Ground-state energy of a 4:1:2 mixture of point ions with Z = 1, 3 and 6 in 2 dimensions

Classical point ions of the species P, Q and R, with charges Z = 1, 3 and 6, fill a plane in the proportions 4:1:2. The pair energy is Z_i Z_j/r. A rigid background of charge density −1 neutralizes them, so a formula unit takes the area 19. Bound E₀, the infimum of the energy per formula unit P₄QR₂ over all periodic arrangements, with any cell.

Bounds are rounded outwards (lower ones down, upper ones up). Gaps and other differences come from the printed bounds.

Write 1/r = ∫ exp(−τr²) dτ/√(πτ). Each Gaussian is nonnegative and so is its transform, so it contributes at least the larger of 0 and ½[19π/τ − 85], from the mean density and ΣZ² = 85, before the background removes the first term. They cross at τ = (19/85)π. Integrating gives Onsager's smearing bound, E₀ ≥ −2 × 85 × √(19/85) ≥ −80.38.

Neutral crystals can coexist as thick slabs, and their energies add. The table gives Ewald energies per particle. It has the pure crystals and the best compounds tried (overall or for this composition), whose free parameters are tuned within a range.
formula | structure type | if unmixed | change | value, at most
P | triangular | – | – | −1.960515
Q | triangular | – | – | −10.187138
R | triangular | – | – | −28.813579
PR | checkerboard | −15.387047 | −0.081 | −15.467847
P₂Q | double rows (b/a = 2.7) | −4.702723 | −0.019 | −4.721784
P₂R | double rows (b/a = 2.41) | −10.911536 | −0.083 | −10.994914
P₂R | centred honeycomb | −10.911536 | −0.067 | −10.978676
P₄Q | squares in squares | −3.605840 | −0.015 | −3.620884
P₄R | squares in squares | −7.331128 | −0.067 | −7.397863
P₆R | triangles in triangles | −5.796667 | −0.052 | −5.849015
The lowest combination with the right composition is Q + 2 P₂R, with E ≤ −76.1566. Here P₂R is c2mm with a = 2.579 and b/a = 2.405, P at (0, 0.287), R at (0, 0).

More generally, replace each pair energy by a smooth h_ij(r) that is no larger. If the matrix of Fourier transforms ĥ_ij(k) is positive semidefinite, the sum of h over all pairs and self-pairs is a sum of squares over k, so keeping k = 0 alone gives E₀ ≥ [Σ n_i n_j ∫(h_ij − v_ij)/19 − Σ n_i h_ii(0)]/2, where n = 4, 1, 2 and v_ij is the true pair energy. A semidefinite program takes h_ij as a Gaussian-smoothed pair energy plus a polynomial in r² times a Gaussian, and interval arithmetic verifies it. Its dual is the relaxed optimum, a set of neighbour shells (uncertified, and counted only above 0.02 neighbours) that no crystal need have. The table has the nearest shell of the pairs with R. Gaps are relative to the size of the upper bound.
method | R around P | R around Q | R around R | lower bound | gap | seconds (per Gaussian width)
Gaussians | – | – | – | −80.38 | 5.5% | –
degree 3 | 2.67 at 1.89 | 5.35 at 2.36 | 3.78 at 2.96 | −76.391 | 0.31% | 1.5
degree 7 | 2.9 at 1.85 | 3.46 at 2.27 | 1.77 at 2.69 | −76.2350 | 0.10% | 2.2
degree 15 | 2.87 at 1.85 | 3.51 at 2.25 | 1.28 at 2.65 | −76.2203 | 0.084% | 4.0
degree 25 | 2.87 at 1.85 | 3.52 at 2.25 | 1.28 at 2.65 | −76.2200 | 0.083% | 8.8
So −76.2200 ≤ E₀ ≤ −76.1566. For comparison, Q has 6 Q around Q at 1.86; P₂R has 2 P around P at 1.37, 1 R around P at 1.78 and 2 R around R at 2.58.

Do the species mix? For one species with Z = 1 at density 1, the same method proves an energy ε of at least −1.9605158 per particle. By scaling, a fully separated state, whatever its crystals, has E ≥ Σ n Z^(3/2) ε ≥ −75.6564, and the pure crystals above give E ≤ −75.6563. The combination above is lower, so mixing saves between 0.5002 and 0.5637 per formula unit.